Stacking of close-packed layers, with V₂, V₃ and V₄

An infinite stack of close-packed layers has each layer in position A, B or C, unlike the one below. Let δₖ be 1 if layers i − k and i have the same position, and 0 otherwise. The energy is the sum over i of w = V₂δ₂ + V₃δ₃ + V₄δ₄. Bound the least energy per layer, E₀, over all sequences, for (V₂, V₃, V₄) = (−3, 4, 1), (4, 4, 1) and (2, −4, −5).

Call a layer h if its two neighbours have the same position, and c otherwise. Then δ₂ = 1 after h, δ₃ = 1 after cc and δ₄ = 1 after chc, hch or hhh. A sequence is a walk v → v′ on 4 states, the last two symbols, and w(x) is the cost of appending x. For any function u, u(v′) − u(v) telescopes, so E₀ ≥ min [w + u(v′) − u(v)] over all steps. Any cycle's mean cost is an upper bound, and the best u reaches the minimum mean cycle.

For (−3, 4, 1), no step is cheaper than appending h to cc, so E₀ ≥ −3. Howard's policy iteration chooses one step p from each state, at first the cheapest. It keeps the best cycle, reroutes the states that miss it, and solves u(v) = w − (cycle mean) + u(v′) along p. The next round takes the steps of least w + u(v′). The table gives each round's p, after rerouting, and its u.

v | w(c) | w(h) | p₁ | u₁
cc | 4 | −3 | h | −2
ch | 1 | −3 | h | −1
hc | 4 | −2 | h | −1
hh | 0 | −2 | h | 0

Round 1: repeating (h) = 2H gives E₀ ≤ −2. Take u = u₁. Then no excess Δ = w + u(v′) − u(v) + 2 is negative:

v | u | Δ(c) | Δ(h)
cc | −2 | 6 | 0
ch | −1 | 3 | 0
hc | −1 | 5 | 0
hh | 0 | 1 | 0

Δ vanishes along hh → hh, which repeats (h), the polytype 2H with layers AB, so E₀ = V₂ + V₄ = −2. No other cycle ties. A cheapest fault, …(h) chh (h)…, pays 1 on hh → hc. Now vary V₄ alone. As E₀ is concave, certificates at the crossings and limits (not shown) prove the whole table.

a ground state | E₀ | range
(h) = 2H | V₄ − 3 | V₄ ≤ 3/2
(chh) = 9R | (V₄ − 6)/3 | 3/2 ≤ V₄ ≤ 9/2
(cchh) = 12R | −1/2 | V₄ ≥ 9/2

For (4, 4, 1), no step is cheaper than appending c to hh, so E₀ ≥ 0.

v | w(c) | w(h) | p₁ | u₁ | p₂ | u₂
cc | 4 | 4 | c | 0 | h | 1
ch | 1 | 4 | c | −3 | h | 0
hc | 4 | 5 | c | 0 | h | 2
hh | 0 | 5 | c | −4 | c | −1

Gaps are relative to the full range of the energy per layer, from the minimum to the maximum mean cycle, 2.
Round 1: repeating (c) = 3C gives E₀ ≤ 4. The worst step, cc → ch, gives E₀ ≥ 4 − 3 = 1, a gap of 150%.
Round 2: repeating (hch) = 9R gives E₀ ≤ 3. Take u = u₂. Then no excess Δ = w + u(v′) − u(v) − 3 is negative:

v | u | Δ(c) | Δ(h)
cc | 1 | 1 | 0
ch | 0 | 0 | 0
hc | 2 | 0 | 0
hh | −1 | 0 | 2

Δ vanishes along ch → hc → ch, which repeats (ch), the polytype 4H with layers ABCB, so E₀ = (V₂ + 2V₄)/2 = 3. Other cycles, such as (cch) = 6H and (chh) = 9R, have no excess either. In all, 6 steps on 4 states lie on such cycles. The largest eigenvalue of their adjacency matrix is the root 1.6180 of x² − x − 1, whose logarithm, 0.481, is the residual entropy per layer. Now vary V₃ alone.

a ground state | E₀ | range
(c) = 3C | V₃ | V₃ ≤ 5/2
(cch) = 6H | (5 + V₃)/3 | 5/2 ≤ V₃ ≤ 4
(ch) = 4H | 3 | V₃ ≥ 4

For (2, −4, −5), no step is cheaper than appending c to ch, so E₀ ≥ −5.

v | w(c) | w(h) | p₁ | u₁
cc | −4 | 2 | c | 0
ch | −5 | 2 | c | −1
hc | −4 | −3 | c | 0
hh | 0 | −3 | c | 4

Round 1: repeating (c) = 3C gives E₀ ≤ −4. Take u = u₁. Then no excess Δ = w + u(v′) − u(v) + 4 is negative:

v | u | Δ(c) | Δ(h)
cc | 0 | 0 | 5
ch | −1 | 0 | 11
hc | 0 | 0 | 0
hh | 4 | 0 | 1

Δ vanishes along cc → cc, which repeats (c), the polytype 3C with layers ABC, so E₀ = V₃ = −4. The only other such cycle, (ch) = 4H, shares no state with it, so there is no residual entropy. Now vary V₃ alone.

a ground state | E₀ | range
(c) = 3C | V₃ | V₃ ≤ −4
(ch) = 4H | −4 | V₃ ≥ −4